Klein–Gordon levels of a spinless particle in the soft-core Coulomb potential, from both sides

In the continuum in two dimensions (ħ = c = 1, unit mass), (E − V)²ψ = (1 − ∇²)ψ with V = −0.4/√(r² + 1). Bound the lowest positive E for m = 0, |m| = 1 and |m| = 2. Errors are relative to the binding energy 1 − E.

Bounds are rounded outwards (lower ones down, upper ones up). Errors come from the printed numbers.

In each sector, and for any φ(r), completing a square gives 1 − ∇² ≥ M = 1 + φ′ + (2|m| + 1)φ/r − φ². A solution needs (E − V)² ≥ M somewhere, and V ≤ 0, so E ≥ inf L with L = V + √M. From above, a trial energy E < 1 is at or above the level once ⟨(E − V)²⟩ ≥ 1 + ⟨p²⟩ in some state, so any reduced radial function u gives E ≤ ⟨V⟩ + √(1 + ⟨p²⟩ − ⟨V²⟩ + ⟨V⟩²). From a simple start, and with coefficients from convex optimization, each step adds the term that does best and can be rounded and proved in interval arithmetic, with near ties going to the shorter formula. A few of the others, picked by rank, are compared with it, using unrounded and uncertified optima. The tables give L at a few radii, the lower bound's error, and the time to round and prove it. Errors are measured from the middle of a validated node count's interval.

Take m = 0.
1. With φ = 0.4, M = 0.4/r + 0.84 and L ≥ 0.827, tightest at r ≈ 1.2.
2. Adding r/√(4 + r²) removes 82% of the error. That gain would be 86% as large with r/(0.25 + r²) and 44% with 1/(0.2 + r). With φ = 0.12 + 0.356r/√(4 + r²), M = 0.12/r + 0.9856 + 0.712/√(4 + r²) − 0.08544r/√(4 + r²) − 0.126736r²/(4 + r²) − 0.356r²/(4 + r²)^(3/2) and L ≥ 0.8681, tightest at r ≈ 0.81 and 5.5.
3. Adding e^(−2r) removes 77% of the error. That gain would be 86% as large with r e^(−5r) and 27% with r/(10 + r). With φ = 0.13 + 0.321r/√(4 + r²) − 0.13e^(−2r), M = 0.13/r + 0.9831 + 0.642/√(4 + r²) − 0.08346r/√(4 + r²) − 0.103041r²/(4 + r²) − 0.321r²/(4 + r²)^(3/2) − 0.13e^(−2r)/r + 0.2938e^(−2r) + 0.08346r e^(−2r)/√(4 + r²) − 0.0169e^(−4r) and L ≥ 0.8748, tightest at r ≈ 0.91 and 3.4.
4. Adding r/(0.25 + r²) removes 60% of the error. That gain would be 95% as large with e^(−5r) and 2.0% with e^(−0.5r). With φ = 0.165 + 0.2805r/√(4 + r²) − 0.165e^(−2r) − 0.025r/(0.25 + r²), φ′ + φ/r = 0.165/r + 0.2805(8 + r²)/(4 + r²)^(3/2) + 0.165(2 − 1/r)e^(−2r) − 0.2/(1 + 4r²)² and L ≥ 0.87603, tightest at r ≈ 0.40 and 2.7.
A node count gives 0.8768567 < E < 0.8768568.
step | L(0.2) | L(0.93) | L(2.1) | L(4.1) | L(8) | error | time
1 | 1.293 | 0.834 | 0.843 | 0.873 | 0.894 | 40% | 20 ms
2 | 0.9964 | 0.8691 | 0.8747 | 0.8689 | 0.8692 | 7.1% | 80 ms
3 | 0.9119 | 0.8748 | 0.8760 | 0.8750 | 0.8792 | 1.7% | 0.1 s
4 | 0.87979 | 0.87620 | 0.87632 | 0.87714 | 0.88220 | 0.67% | 0.3 s
u = √r e^(−0.34r) has ⟨p²⟩ = 0.1156, ⟨V⟩ ≈ −0.17145 and ⟨V²⟩ ≈ 0.03775, so the root is about 1.05226 and E ≤ 0.8809 (3.3%). u = √r e^(−0.442√(r² + 2.25)) has ⟨p²⟩ ≈ 0.1229951, ⟨V⟩ ≈ −0.1793596 and ⟨V²⟩ ≈ 0.0395500, so the root is about 1.0562268 and E ≤ 0.876868 (0.0091%). The Schrödinger level, near 0.88199 with its rest mass, is too high by about 4.2%.

Take |m| = 1. As V ≥ −0.4/r, N = ½ + √(1 − 0.16) ≈ 1.41652 gives E ≥ N/√(N² + 0.16) ≥ 0.9623 (11%).
1. With φ = 0.262, M = 0.786/r + 0.931356 and L ≥ 0.9648, tightest at r ≈ 4.9.
2. Adding r/√(4 + r²) removes 69% of the error. That gain would be 89% as large with e^(−0.5r). With φ = 0.17 + 0.0901r/√(4 + r²), M = 0.51/r + 0.9711 + 0.3604/√(4 + r²) − 0.030634r/√(4 + r²) − 0.00811801r²/(4 + r²) − 0.0901r²/(4 + r²)^(3/2) and L ≥ 0.96558, tightest at r ≈ 3.3 and ∞.
3. Adding r/√(1 + r²) removes 78% of the error. That gain would be 77% as large with e^(−r). The constant drops out. With φ = 0.058r/√(4 + r²) + 0.2011r/√(1 + r²), M = 1 + 0.8044/√(1 + r²) + 0.232/√(4 + r²) − 0.04044121r²/(1 + r²) − 0.0233276r²/√(4 + 5r² + r⁴) − 0.003364r²/(4 + r²) − 0.2011r²/(1 + r²)^(3/2) − 0.058r²/(4 + r²)^(3/2) and L ≥ 0.965848, tightest at r ≈ 3.2 and ∞.
A node count gives 0.96592247 < E < 0.96592248.
step | L(2) | L(4) | L(7.1) | L(12) | L(20) | error | time
1 | 0.9719 | 0.9650 | 0.9650 | 0.9652 | 0.9652 | 3.3% | 30 ms
2 | 0.96648 | 0.96561 | 0.96571 | 0.96573 | 0.96571 | 1.0% | 0.1 s
3 | 0.966005 | 0.965858 | 0.965902 | 0.965922 | 0.965917 | 0.22% | 0.1 s
u = r^(3/2) e^(−0.25r) has ⟨p²⟩ = 1/16 = 0.0625, ⟨V⟩ ≈ −0.0641015 and ⟨V²⟩ ≈ 0.0055455, so the root is about 1.0300794 and E ≤ 0.965978 (0.16%). u = r^1.59 e^(−0.267r) has ⟨p²⟩ ≈ 0.06355173, ⟨V⟩ ≈ −0.06469387 and ⟨V²⟩ ≈ 0.00556260, so the root is about 1.03061847 and E ≤ 0.9659246 (0.0062%).

Take |m| = 2. As V ≥ −0.4/r, N = ½ + √(4 − 0.16) ≈ 2.45959 gives E ≥ N/√(N² + 0.16) ≥ 0.98703 (0.91%).
1. With φ = 0.161, M = 0.805/r + 0.974079 and L ≥ 0.98695, tightest at r ≈ 5.2 and ∞.
2. Adding r/(20 + r) removes 96% of the error. That gain would be 99.8% as large with 1/(10 + r). With φ = 0.1629 − 0.00375r/(20 + r), M = 0.8145/r + 0.97346359 − 0.0225/(20 + r) + 0.00122175r/(20 + r) + 0.00375r/(20 + r)² − 0.0000140625r²/(20 + r)² and L ≥ 0.9871396, tightest at r ≈ 8.5 and 22.
3. Adding e^(−0.5r) removes 47% of the error. That gain would be 78% as large with r e^(−r). With φ = 0.16275 − 0.00358r/(20 + r) − 0.01e^(−0.5r), φ′ + 5φ/r = 0.81375/r − 0.0179(24 + r)/(20 + r)² + 0.005(r − 10)e^(−0.5r)/r and L ≥ 0.9871433, tightest at r ≈ 6.5 and 20.
A node count gives 0.987147504 < E < 0.987147505.
step | L(5) | L(11) | L(18) | L(26) | L(40) | error | time
1 | 0.98695 | 0.98714 | 0.98717 | 0.98714 | 0.98710 | 1.5% | 40 ms
2 | 0.987263 | 0.9871419 | 0.9871404 | 0.9871404 | 0.9871496 | 0.062% | 70 ms
3 | 0.9871610 | 0.9871452 | 0.9871434 | 0.9871446 | 0.9871536 | 0.033% | 0.2 s
u = r^(5/2) e^(−0.16r) has ⟨p²⟩ = 16/625 = 0.0256, ⟨V⟩ ≈ −0.025493715 and ⟨V²⟩ ≈ 0.000806582, so the root is about 1.012641767 and E ≤ 0.98714806 (0.0043%). u = r^2.51 e^(−0.162r) has ⟨p²⟩ ≈ 0.026035405, ⟨V⟩ ≈ −0.025708129 and ⟨V²⟩ ≈ 0.000819365, so the root is about 1.012855838 and E ≤ 0.98714771 (0.0016%).

Without the node counts, the best bounds above put the steps from one of these levels to the next between 0.08898 and 0.08990, and between 0.021218 and 0.021300.